Two-dimensional H at the focus of a parabola and in an electric field of 0.04, odd in x: a lower bound from the local energy, built term by term

An electron moves in the xz plane at distance r from a nucleus of charge 1 fixed at the origin. An electric field of 0.04 is parallel to z. A hard wall confines it to r − z ≤ 5. E is the lowest level that is odd in x. In atomic units
  H = −∇²/2 + V, with V = z/25 − 1/r.
A large variational calculation gives E ≈ −0.111399 (computed). The task is to prove a lower bound without a basis set.

The configurations are |z| ≤ r with r − z ≤ 5. The lowest state is unique and has no nodes beyond those that its symmetry forces, so it is χ times a function of r and z, where χ = x. As ∇²χ = 0, ∇²(χf) = χΔf, where Δf = ∇²f + 2∇χ·∇f/χ. Then
  |∇r|² = 1, |∇z|² = 1, ∇r·∇z = z/r, Δr = 3/r, Δz = 0.

The local energy of φ = χ exp(−S) is
  W = Hφ/φ = V + ΔS/2 − |∇S|²/2.
For any state ψ of this form, integration by parts gives ⟨ψ|H − W|ψ⟩ = ∫|∇ψ − ψ∇φ/φ|²/2 ≥ 0, so E ≥ inf W (Barta's inequality). Here S must be finite inside the region. It may have cusps, but no kink across a line, which would add a delta function to W. W is concave in the coefficients of S, so optimizing them is a convex problem with one constraint for each configuration, and only a few constraints are active. Adding a multiple of f to S changes W at the rate Δf/2 − ∇S·∇f. It can raise the best bound by at most its coefficient times the sum of these rates, weighted by the active constraints' Lagrange multipliers. Limits are for ε → 0⁺. Where W diverges, the constraint is that its leading coefficient is not negative, and the rates are those of that coefficient. The rates use the printed coefficients. Multipliers and optimized values are only computed. The multipliers add up to 1, apart from those where W diverges, and negligible ones are left out. “Proved” means that W ≥ the bound, with its denominators cleared, was verified rigorously for all configurations by Bernstein subdivision. Proved bounds are rounded down, and the gaps and their percentages come from the bounds and E as printed.

Start with S = αr + βz + γ ln(5 − r + z), for which
  W = (3α − 2)/(2r) + z/25 − 3γ/(2r(5 − r + z)) − γ/(5 − r + z)² + γz/(r(5 − r + z)²) − (α − γ/(5 − r + z))²/2 − (β + γ/(5 − r + z))²/2 − z(α − γ/(5 − r + z))(β + γ/(5 − r + z))/r.
With γ = −0.9, β = 0.16 and α = 0.524, E ≥ −0.14 is proved, which leaves a gap of 0.029 to the computed E.
At the optimum, the active constraints are:
  (1) r = 2.68, z = −0.46 (at 100° to +z): multiplier 0.58
  (2) r = 1.1, z = 1.1 (along +z): W = −α²/2 − αβ − β²/2 + 15α/11 − 3γ/11 − 2379/2750, multiplier 0.42
Constraint (2) lies on r = ℓ, z = ℓ for some ℓ, where
  W = (15α − 3γ − 10)/(10ℓ) − (α + β)²/2 + ℓ/25.

Each new term comes from a scan of simple ones, with constants sized from the variational wave function. Every candidate in turn is added, with all the coefficients roughly optimized, and one is picked by how much of the gap it closes, with a penalty for a long Δf. The other candidates shown are sampled afterwards, favouring those that gain, but leaving out any that beat it or nearly tie. Pairs of the candidates shown are tried too, though some may be skipped. A pair is kept only if it looks clearly better than those tried that include the term picked and have no tiny coefficient. The search also tries dropping a term that it added earlier, or changing any constant in it. These tries are reported only when they are adopted.

Round 1. About 50 candidates are tried for a term δf, including these:
  f = ln(10 + r + z), Δf = 3/(r(10 + r + z)) − 2/(10 + r + z)² − 2z/(r(10 + r + z)²).
  f = r², Δf = 8. It makes ε²W → −2δ² at r = 1/ε, z = 1/ε, so δ = 0.
  f = z/(5 + r)², Δf = 6z/(5 + r)⁴ − 10z/(r(5 + r)³).
  f = ln(0.5 + z²), Δf = 2/(0.5 + z²) − 4z²/(0.5 + z²)².
  f = (r − z)³, Δf = 21r + 21z²/r − 42z.
  f = z/(20 + r²), Δf = 8r²z/(20 + r²)³ − 12z/(20 + r²)².
  f = z³/r², Δf = 6z/r² − 12z³/r⁴.
With all the coefficients optimized again:
  f | rates at (1), (2) | weighted sum | best δ | bound
  ln(10 + r + z) | −0.0061, −0.014 | −0.0094 | −1.7 | −0.1246
  z/(5 + r)² | 0.0078, −0.031 | −0.0085 | −2.7 | −0.1210
  ln(0.5 + z²) | −0.073, −1.1 | −0.50 | −0.00096 | −0.1387
  (r − z)³ | −7.5, 0 | −4.4 | −0.00079 | −0.1364
  z/(20 + r²) | 0.018, −0.043 | −0.0076 | −3.3 | −0.1201
  z³/r² | −0.15, −3.4 | −1.5 | −0.0068 | −0.1339
Keep z/(20 + r²), so that S = αr + βz + γ ln(5 − r + z) + δz/(20 + r²).
With δ = −3.4, γ = −1, β = 0.335 and α = 0.484, E ≥ −0.1202 is proved, which leaves a gap of 0.0088.
At the optimum, the active constraints are:
  (1) r = 2.02, z = −0.22 (at 96° to +z): multiplier 0.54
  (2) r = 3.4, z = 1.26 (at 68° to +z): multiplier 0.34
  (3) r = 0.65, z = 0.65 (along +z): multiplier 0.12
  (4) r = 2.5, z = 2ε − 2.5 (at the wall, along −z): ε²W → −γ²/2 − γ/2, multiplier 0.13

Round 2. About 50 candidates are tried for a term ηf, including these:
  f = ln(5 + r²), Δf = 8/(5 + r²) − 4r²/(5 + r²)².
  f = (r − z)³.
  f = (r − z)⁴, Δf = 36(r − z)³/r.
  f = z²/r, Δf = 2/r − 5z²/r³.
  f = z²/(5 + r)², Δf = 2/(5 + r)² − 14z²/(r(5 + r)³) + 6z²/(5 + r)⁴.
  f = r². It makes ε²W → −2η² at r = 1/ε, z = 1/ε, so η = 0.
With all the coefficients optimized again:
  f | rates at (1), (2), (3), (4) | weighted sum | best η | bound
  ln(5 + r²) | −0.041, −0.18, 0.55, 0 | −0.017 | −0.021 | −0.1199
  (r − z)³ | 9.2, 5.6, 0, 0 | 6.9 | 0.00048 | −0.1177
  (r − z)⁴ | 50, 28, 0, 0 | 37 | 0.00013 | −0.1168
  z²/r | 0.43, 0.16, −3.0, 0 | −0.073 | no gain (meaning under about 1% of what is left to gain)
  z²/(5 + r)² | 0.018, 0.0069, −0.016, 0 | 0.010 | 0.094 | −0.1195
Keep (r − z)⁴, so that S = αr + βz + γ ln(5 − r + z) + δz/(20 + r²) + η(r − z)⁴.
With η = 0.00013, δ = −3.4, γ = −0.98, β = 0.326 and α = 0.488, E ≥ −0.1169 is proved, which leaves a gap of 0.0055.
At the optimum, the active constraints are:
  (1) r = 1.84, z = −0.16 (at 95° to +z): multiplier 0.54
  (2) r = 3.53, z = 1.79 (at 60° to +z): multiplier 0.31
  (3) r = 0.63, z = 0.63 (along +z): multiplier 0.11
  (4) r = 4.2, z = −0.1 (at 91° to +z): multiplier 0.04

Round 3. About 50 candidates are tried for a term ζf, including these:
  f = z³/(1 + r)³, Δf = 6z/(1 + r)³ − 27z³/(r(1 + r)⁴) + 12z³/(1 + r)⁵.
  f = z/(1 + r)², Δf = 6z/(1 + r)⁴ − 10z/(r(1 + r)³).
  f = z³/r².
  f = ln(3 + r + z), Δf = 3/(r(3 + r + z)) − 2/(3 + r + z)² − 2z/(r(3 + r + z)²).
  f = z²/(5 + r)².
  f = z²/(2 + r)², Δf = 2/(2 + r)² − 14z²/(r(2 + r)³) + 6z²/(2 + r)⁴.
With all the coefficients optimized again:
  f | rates at (1), (2), (3), (4) | weighted sum | best ζ | bound
  z³/(1 + r)³ | −0.020, 0.021, −0.30, −0.0019 | −0.037 | −0.013 | −0.1166
  z/(1 + r)² | 0.027, −0.00064, −0.94, 0.044 | −0.087 | −0.018 | −0.1160
  z³/r² | −0.14, 0.15, −5.4, −0.015 | −0.62 | −0.0015 | −0.1162
  ln(3 + r + z) | 0.0028, −0.11, 0.14, −0.068 | −0.020 | −0.041 | −0.1163
  z²/(5 + r)² | 0.020, −0.0032, −0.015, 0.0089 | 0.0085 | 0.017 | −0.1167
  z²/(2 + r)² | 0.062, −0.0044, −0.16, 0.020 | 0.015 | no gain
Keep z/(1 + r)², so that S = αr + βz + γ ln(5 − r + z) + δz/(20 + r²) + η(r − z)⁴ + ζz/(1 + r)².
With ζ = −0.02, η = 0.0001, δ = −3.2, γ = −0.9968, β = 0.3278 and α = 0.4793, E ≥ −0.1161 is proved, which leaves a gap of 0.0047.
At the optimum, the active constraints are:
  (1) r = 1.68, z = 0.1 (at 87° to +z): multiplier 0.771
  (2) r = 3.38, z = 1.88 (at 56° to +z): multiplier 0.2
  (3) r = 4.5, z = −0.1 (at 91° to +z): multiplier 0.02
  (4) r = 0.8, z = 0.8 (along +z): multiplier 0.009

Round 4. About 50 candidates are tried for a term κf, including these:
  f = 1/(5 + r − z), Δf = −3/(r(5 + r − z)²) + 4/(5 + r − z)³ − 4z/(r(5 + r − z)³).
  f = (r − z)³.
  f = ln(10 + r + z).
  f = ln(5 + r), Δf = 3/(r(5 + r)) − 1/(5 + r)².
  f = (r − z)²/(5 + r), Δf = 5(50 + 13r + 7z + r² + rz)(r − z)/(r(5 + r)³).
  f = ln(2 + r² − z²), Δf = 6/(2 + r² − z²) − 4r²/(2 + r² − z²)² + 4z²/(2 + r² − z²)².
  f = z³/(2 + r)³, Δf = 6z/(2 + r)³ − 27z³/(r(2 + r)⁴) + 12z³/(2 + r)⁵.
The rates are left out, because not all their weighted sums are reliable.
With all the coefficients optimized again:
  f | best κ | bound
  1/(5 + r − z) | 0.36 | −0.1146
  (r − z)³ | 0.00068 | −0.1135
  ln(10 + r + z) | −0.61 | −0.1137
  ln(5 + r) | −0.16 | −0.1151
  (r − z)²/(5 + r) | 0.013 | −0.1143
  ln(2 + r² − z²) | −0.0020 | −0.1156
  z³/(2 + r)³ | 0.024 | −0.1159
Keep (r − z)³, so that S = αr + βz + γ ln(5 − r + z) + δz/(20 + r²) + η(r − z)⁴ + ζz/(1 + r)² + κ(r − z)³.
With κ = 0.0007, ζ = −0.037, η = −0.00002, δ = −3.2, γ = −0.9996, β = 0.33 and α = 0.4741, E ≥ −0.1136 is proved, which leaves a gap of 0.0022.
At the optimum, the active constraints are:
  (1) r = 2, z = −0.4 (at 102° to +z): multiplier 0.441
  (2) r = 3.34, z = 2.26 (at 47° to +z): multiplier 0.3
  (3) r = 1.08, z = 0.58 (at 58° to +z): multiplier 0.22
  (4) r = 4.2, z = −0.14 (at 92° to +z): multiplier 0.03
  (5) r = 0.2, z = −0.2 (along −z): multiplier 0.009
Constraint (5) lies on r = ℓ, z = −ℓ for some ℓ, where
  W = (3α − 2)/(2ℓ) + (1050κ − 1)ℓ/25 + 144ηℓ² + 5ζ/(1 + ℓ)³ − 3ζℓ/(1 + ℓ)⁴ + 6δℓ/(20 + ℓ²)² − 4δℓ³/(20 + ℓ²)³ − 3γ/(2ℓ(5 − 2ℓ)) − 2γ/(5 − 2ℓ)² − (α − β + 24κℓ² + 64ηℓ³ − ζ/(1 + ℓ)² + 2ζℓ/(1 + ℓ)³ − δ/(20 + ℓ²) + 2δℓ²/(20 + ℓ²)² − 2γ/(5 − 2ℓ))²/2.

Round 5. About 45 candidates are tried for a term νf, including these:
  f = ln(0.5 + r − z), Δf = 3/(r(0.5 + r − z)) − 2/(0.5 + r − z)² + 2z/(r(0.5 + r − z)²).
  f = z/(2 + r)², Δf = 6z/(2 + r)⁴ − 10z/(r(2 + r)³).
  f = z/(2 + r²), Δf = 8r²z/(2 + r²)³ − 12z/(2 + r²)².
  f = ln(2 + r − z), Δf = 3/(r(2 + r − z)) − 2/(2 + r − z)² + 2z/(r(2 + r − z)²).
With all the coefficients optimized again:
  f | rates at (1), (2), (3), (4), (5) | weighted sum | best ν | bound
  ln(0.5 + r − z) | −0.324, −0.0121, 0.573, −0.680, 4.19 | −0.0031 | no gain
  z/(2 + r)² | 0.023, −0.0087, −0.080, 0.034, 0.57 | −0.0039 | −0.18 | −0.11319
  z/(2 + r²) | 0.059, −0.0055, −0.28, 0.064, 0.64 | −0.030 | −0.034 | −0.11314
  ln(2 + r − z) | −0.18, 0.026, 0.34, −0.51, 2.1 | 0.0068 | no gain
Keep z/(2 + r²), so that S = αr + βz + γ ln(5 − r + z) + δz/(20 + r²) + η(r − z)⁴ + ζz/(1 + r)² + κ(r − z)³ + νz/(2 + r²).
With ν = −0.03, κ = 0.0008, ζ = −0.015, η = −0.00004, δ = −3, γ = −1, β = 0.3245 and α = 0.4721, E ≥ −0.1132 is proved, which leaves a gap of 0.0018.

In all, S = 0.4721r + 0.3245z − ln(5 − r + z) − 3z/(20 + r²) − 0.00004(r − z)⁴ − 0.015z/(1 + r)² + 0.0008(r − z)³ − 0.03z/(2 + r²)
gives E ≥ −0.1132. The gap is 6.3% of the first one. Optimized, all the terms give −0.11314, and leaving out one that was added earlier would give:
  without z/(20 + r²): −0.1223
  without (r − z)⁴: −0.1136
  without z/(1 + r)²: −0.1139
  without (r − z)³: −0.1159